Ground state of 16 particles with the Riesz repulsion 1/r² in a 2D harmonic trap

16 identical classical particles move in 2 dimensions, each with the energy U = ρ²/2 at distance ρ from the centre. Each of the 120 pairs adds v = 1/r², with r the straight-line distance. Enclose the lowest energy E₀ over all configurations.

Bounds, including the cost of any other n, are rounded outwards (lower ones down, upper ones up). Gaps come from the printed bounds.

The tangent in r² at r = 2.38 gives v ≥ 0.35308 − 0.031167r² (rounded outwards). As Σ_pairs r² ≤ 16 Σρ², each particle is left with U − 0.498672ρ² ≥ 0, and E₀ ≥ 42.3. A regular 16-gon at ρ = 2.15 has the distances 0.839, 1.646, 2.389, 3.041, 3.575, 3.973, 4.217, 4.3. Unrounded, they give v = 1.42, 0.369, 0.175, 0.108, 0.0782, 0.0634, 0.0562, 0.0541, with U = 2.3113, so E₀ ≤ 73.8.

The best of 600 numerical descents (5 mirror lines), with its particles grouped by ρ, and with distances and energies from the unrounded positions:
particles | ρ | azimuths φ (°) | nearest r | ΣU | Σv within
1 | 0 | – | 1.171 | 0 | 0
5 | 1.171 | 36 108 180 252 324 | 1.171 | 3.4262 | 3.6484
10 | 2.17 to 2.41 | 0 36 72 108 144 180 216 252 288 324 | 1.24 to 1.4 | 26.3104 | 7.7474
Pairs between rows add 3.6484 (1 with 2), 1.9217 (1 with 3), 12.7707 (2 with 3). The total, verified and rounded up, gives E₀ ≤ 59.474.

Let K(x, x′) = Σ_m K_m(ρ, ρ′) cos m(φ − φ′). If each K_m is a positive semidefinite form in a few functions of ρ, then Σ_ij K, with i = j included, is a sum of squares. Subtracting it and sharing the one-body terms among the pairs gives E₀ ≥ 120 min [v − 2K(x, x′) + W(x) + W(x′)] with W = [U − K(x, x)]/15. With functions adapted to the trial configuration above, a semidefinite program picks K at sampled positions, and the minimum is then bounded rigorously on small cells, and far out by the growth of U. Its dual, the relaxed optimum, is a pair distribution that no configuration need have. The table gives its (uncertified) particle count and mean ρ in zones cut midway between the rows above. Gaps are relative to 16a|v′(a)| = 20.8, with a = 1.24 the median nearest distance.
functions for m = 0, 1, … | relaxed optimum | lower bound | gap | seconds
3 2 1 1 | 0.12 at 0.22, 10.52 at 1.33, 5.36 at 2.29 | 51.91 | 36% | 5.9
4 2 2 2 1 1 | 1.44 at 0.45, 3.09 at 0.91, 11.47 at 2.1 | 55.46 | 19% | 5.4
5 4 3 3 2 2 1 1 1 | 0.37 at 0.18, 4.7 at 0.98, 10.93 at 2.19 | 58.815 | 3.2% | 7.6
7 5 5 4 4 4 3 3 2 2 1 1 1 | 0.95 at 0.2, 5.31 at 1.19, 9.74 at 2.3 | 59.396 | 0.38% | 10
9 7 7 6 6 5 5 5 4 4 3 3 3 2 2 2 1 1 1 | 0.93 at 0.02, 5.21 at 1.18, 9.86 at 2.3 | 59.448 | 0.13% | 19

A harmonic costs nothing on a thin ring where its own sum vanishes. On the trial's largest row, the unrounded angles give Σ_ij cos m(φ − φ′) = 0, 0, 0, 0, 0, 0, 0, 0, 0, 100, 0, 0, 0, 0 for m = 1 to 14. Most of the best kernel's gap of 0.026 is lost in passing from sampled positions to whole cells.

The number n of particles with ρ < 0.5625 is 1 in the trial and 0.93 in the best kernel's relaxed optimum. Once n is fixed, pairs with two, one or no particles there can have separate minima. For n = 1 a new kernel gives 15 × 0.49788 + 105 × 0.495045 ≥ 59.447. One more kernel is made for n = 0 and one for n = 2 to 16 together (44 s in all), and each n takes the best bound from any kernel, the earlier ones included:
n | E, at least
0 | 59.561
1 | 59.448
2 | 59.666
3 | 60.016
4 to 16 | 60.440
Every ground state thus has n = 1, and any other n costs at least 0.087 more. In all, 59.448 ≤ E₀ ≤ 59.474, a gap of 0.13% against the tangent's 83%.